Bounds on the spread of a π₂ hole in NHCHCHCHCHNH

C₄H₆N₂ is the planar all-trans zigzag NH–CH–CH–CH–CH–NH, numbered 1 to 6 in that order. Its chain bonds lie in the yz plane at ±30° to +y, with the even atoms towards +z, and all its angles are 120°, with the zigzag continued by the H on N1 and the H on N6. Its bonds, and their symmetric copies, are N1–C2 = 1.28, C2–C3 = 1.46, C3–C4 = 1.36, N–H = 1.01 and C–H = 1.09 Å. Ĥ is the Coulomb Hamiltonian of 6 π electrons (38 more are frozen) in 6 orbitals: π₁² π₂² π₃² of Hartree–Fock (RHF) in cc-pVDZ, and the 3 virtual π combinations closest to the STO-3G space. Its rounded integrals define a finite-basis problem, not the continuum one. Energies are in eV, with totals counted from E(RHF) = −263.825 Eh. The Fock levels are π₁ −13.60 (19% each on C3 and C4), π₂ −12.38 (26% each on N1 and N6), π₃ −9.32 (28% each on C3 and C4), π₄ 4.03 (21% each on C3 and C4), π₅ 7.87 (29% each on C2 and C5) and π₆ 10.66 (27% each on C3 and C4). Percentages are uncertified weights of orbitals on atoms and, below, of vectors in excitations i → a of the RHF determinant (only the largest are listed).

ψ is the lowest of 92 ¹Ag states (in C₂h). An electron is suddenly removed from π₂. Bound the probability F(t) that the ion is left less than t above ψ, from k Lanczos steps on the normalized hole state. Their diagonal and off-diagonal elements a_k and b_k are fixed by its first 2k energy moments (ψ comes from an untimed, verified diagonalization). Bounds are rounded outwards. Widths are taken from the printed bounds; other table entries, intermediate steps and diagnostics use unrounded values.

The π₂ spin orbital has occupation 0.9633, and its hole spreads over 105 ²Bg states with mean a₁ = 13.149, against Koopmans' 12.38. The variance, b₁² = 2.508², is 58% π₁ π₃ → π₄, 17% π₃² → π₄ and 9.8% π₂ π₃ → π₅. By Cantelli, F(9) ≤ 2.508²/(2.508² + 4.149²) ≈ 0.268 and F(21) ≥ 7.851²/(2.508² + 7.851²) ≈ 0.907.

With a₂ = 20.962 and b₂ = 5.810, the orthonormal polynomials at t = 15 are p₁ = 1.851/2.508 = 0.7380 and p₂ = (−5.962×0.7380 − 2.508)/5.810 = −1.1890. So a line at 15 can hold at most 1/(1 + 0.7380² + 1.1890²) ≈ 0.339. It does so when the Lanczos matrix is extended to 3×3 with the diagonal element 15 − 5.810×0.7380/(−1.1890) ≈ 18.6, which gives the rounded weights 0.6390 at 11.7, 0.3381 at 15 and 0.0230 at 26. By the Chebyshev–Markov–Stieltjes inequalities, its weight below t, without and with that line, encloses the true one: F(15) is in [0.638, 0.978]. No gap is needed.

The chain goes on with (a, b) = (26.4, 7.5), (30.4, 9.0), …, and 32 steps take 1 ms. The table bounds F(t), and its last row the most that any cell of a fine partition of the energy axis can hold:
t | k = 1 | k = 2 | k = 4 | k = 8 | k = 16 | k = 32
9 | [0, 0.268] | [0, 0.080] | [0, 0.007] | [0, 0.001] | [0, 0.001] | [0, 0.001]
11 | [0, 0.577] | [0, 0.356] | [0, 0.099] | [0, 0.003] | [0, 0.001] | [0, 0.001]
12 | [0, 0.827] | [0, 0.778] | [0, 0.751] | [0, 0.679] | [0, 0.001] | [0, 0.001]
13 | [0, 0.997] | [0.071, 0.961] | [0.486, 0.876] | [0.756, 0.788] | [0.774, 0.775] | [0.774, 0.775]
14 | [0.103, 1] | [0.420, 0.971] | [0.693, 0.899] | [0.768, 0.807] | [0.774, 0.775] | [0.774, 0.775]
15 | [0.352, 1] | [0.638, 0.978] | [0.754, 0.930] | [0.772, 0.888] | [0.774, 0.777] | [0.774, 0.775]
17 | [0.702, 1] | [0.807, 0.989] | [0.817, 0.984] | [0.889, 0.959] | [0.919, 0.922] | [0.919, 0.920]
21 | [0.907, 1] | [0.908, 1] | [0.949, 0.995] | [0.962, 0.991] | [0.972, 0.987] | [0.982, 0.983]
any one line | ≤ 1 | ≤ 0.95 | ≤ 0.85 | ≤ 0.79 | ≤ 0.78 | ≤ 0.78

Diagonalization (uncertified) finds the main lines 0.77 at 12.03 (73% π₂ hole), 0.15 at 15.26 (58% π₃² → π₄), 0.048 at 18.34 (32% π₃² → π₆) and 0.011 at 20.58 (32% π₁ π₃ → π₄). By k = 32, at least 22% of the π₂ hole is provably outside its strongest line.

For each hole, the same bounds on F at a window's two ends bound the weight in it:
hole | occupation | a₁ | b₁ | k | heaviest Ritz line | window | weight in it
π₁ | 0.972 | 14.09 | 2.37 | 32 | 0.777 at 12.98 | 11 to 15 | [0.776, 0.777]
π₂ | 0.963 | 13.15 | 2.51 | 32 | 0.774 at 12.03 | 10 to 14 | [0.774, 0.775]
π₃ | 0.949 | 10.18 | 2.82 | 32 | 0.944 at 9.53 | 8 to 12 | [0.943, 0.944]